Stability against breakup of charges (−1, −1, −1, +5, −2) of masses (5, 3, 1.5, 1, 1) in a plane

Five point charges move in a continuous plane, with H = Σ pᵢ²/2mᵢ + Σᵢ<ⱼ qᵢqⱼ/rᵢⱼ and ħ = 1. Particles 1 to 5 have charges −1, −1, −1, +5, −2 and masses 5, 3, 1.5, 1, 1. E is the bottom of the spectrum, at zero total momentum. Labels such as 14 name groups of particles. Is there a bound state, and by how much?

All bounds are rounded outwards (lower ones down, upper ones up). Percentages come from the printed numbers and, except the first trial function's, are rounded down.

By the HVZ theorem the continuum starts at the lowest breakup into two fragments. A trial energy proves binding only against lower bounds on those. A fragment with no attraction counts as 0, and a pair with attraction −g/r and ν = 1/mᵢ + 1/mⱼ has −2g²/ν. Triples are bounded below by a verified local energy (Barta) or by their pairs, and quadruples by a splitting into triples. Upper bounds come from Gaussians or from their own breakups. Rounded outwards:
14: g = 5, ν = 1.2, energy [−41.667, −41.666]
24: g = 5, ν = 4/3, energy −37.5
34: g = 5, ν = 5/3, energy −30
45: g = 10, ν = 2, energy −100
124: [−79.747, −79.536], at least 90% below its pair 14
134: [−69.876, −69.682], at least 67% below its pair 14
145: [−128.213, −127.765], at least 27% below its pair 45
234: [−64.944, −64.756], at least 72% below its pair 24
245: [−124.031, −123.608], at least 23% below its pair 45
345: [−117.292, −116.940], at least 16% below its pair 45
1234: [−103.550, −100.032]
1245: [−151.732, −146.312]
1345: [−143.429, −139.439]
2345: [−138.637, −135.154]

The breakups are:
fragments | their charges | energy
1245 + 3 | +1, −1 | [−151.732, −146.312]
1345 + 2 | +1, −1 | [−143.429, −139.439]
2345 + 1 | +1, −1 | [−138.637, −135.154]
145 + 23 | +2, −2 | [−128.213, −127.765]
245 + 13 | +2, −2 | [−124.031, −123.608]
345 + 12 | +2, −2 | [−117.292, −116.940]
1234 + 5 | +2, −2 | [−103.550, −100.032]
123 + 45 | −3, +3 | −100
124 + 35 | +3, −3 | [−79.747, −79.536]
134 + 25 | +3, −3 | [−69.876, −69.682]
234 + 15 | +3, −3 | [−64.944, −64.756]
235 + 14 | −4, +4 | [−41.667, −41.666]
135 + 24 | −4, +4 | −37.5
125 + 34 | −4, +4 | −30
1235 + 4 | −5, +5 | 0
The lowest is 1245 + 3. If the lowest breakup has oppositely charged fragments, their 1/r tail binds them. Here every breakup is of that type. So the system is bound whatever a trial function gives.

A first trial function is exp(−Σ aᵢⱼrᵢⱼ²), with a₁₄ = 14, a₂₄ = 7.7, a₃₄ = 1.1, a₄₅ = 36 and the rest zero. Its kinetic energy is Σaν ≈ (14 × 1.2 + 7.7 × 4/3 + 1.1 × 5/3 + 36 × 2) ≈ 100.9. Each ⟨1/r⟩ is √(2π/Ω), where Ω is the pair's resistance in a network of conductances aᵢⱼ: Ω₁₂ = 0.2013, Ω₁₃ = 0.9805, Ω₁₄ = 0.07143, Ω₁₅ = 0.09921, Ω₂₃ = 1.039, Ω₂₄ = 0.1299, Ω₂₅ = 0.1576, Ω₃₄ = 0.9091, Ω₃₅ = 0.9369, Ω₄₅ = 0.02778. The potential energy is 5.587 + 2.531 − 5 × 9.379 + 2 × 7.958 + 2.459 − 5 × 6.955 + 2 × 6.314 − 5 × 2.629 + 2 × 2.590 − 10 × 15.04 ≈ −200.9. The total, about −100.0, is 34% short of −151.732.

Sums of such Gaussians, with every aᵢⱼ locally optimized as a random search adds terms, under a growing cap on their widths, give in ball arithmetic the upper bounds U. Margins are relative, and rounded down.
Gaussians | U | margin below −151.732 | below −146.312 (no proof) | seconds
1 | −111.8 | −26.4% | −23.6% | 0.03
4 | −139.0 | −8.40% | −5.00% | 0.1
12 | −148.1 | −2.40% | 1.22% | 0.7
35 | −150.878 | −0.563% | 3.12% | 2.0
100 | −151.694 | −0.0251% | 3.67% | 6.5
300 | −151.854 | 0.0804% | 3.78% | 32

U first passes −151.732 with 300 Gaussians. The system is bound, by at least 0.122. A separate splitting of H into triples gives E ≥ −163.23, so the binding energy is at most 17.0.

In the last trial state (⟨1/r⟩ is rounded so as to raise the energy, and ⟨r⟩ is uncertified):
pairs | qᵢqⱼ | ⟨1/r⟩ | ⟨r⟩ | ⟨r⟩ of the pair alone
12 | +1 | 10.335 | 0.161 | –
13 | +1 | 6.8956 | 0.258 | –
14 | −5 | 16.552 | 0.119 | 0.120
15 | +2 | 10.917 | 0.152 | –
23 | +1 | 6.3122 | 0.275 | –
24 | −5 | 13.998 | 0.143 | 0.133
25 | +2 | 9.6583 | 0.173 | –
34 | −5 | 8.5886 | 0.246 | 0.167
35 | +2 | 6.6318 | 0.268 | –
45 | −10 | 18.596 | 0.110 | 0.100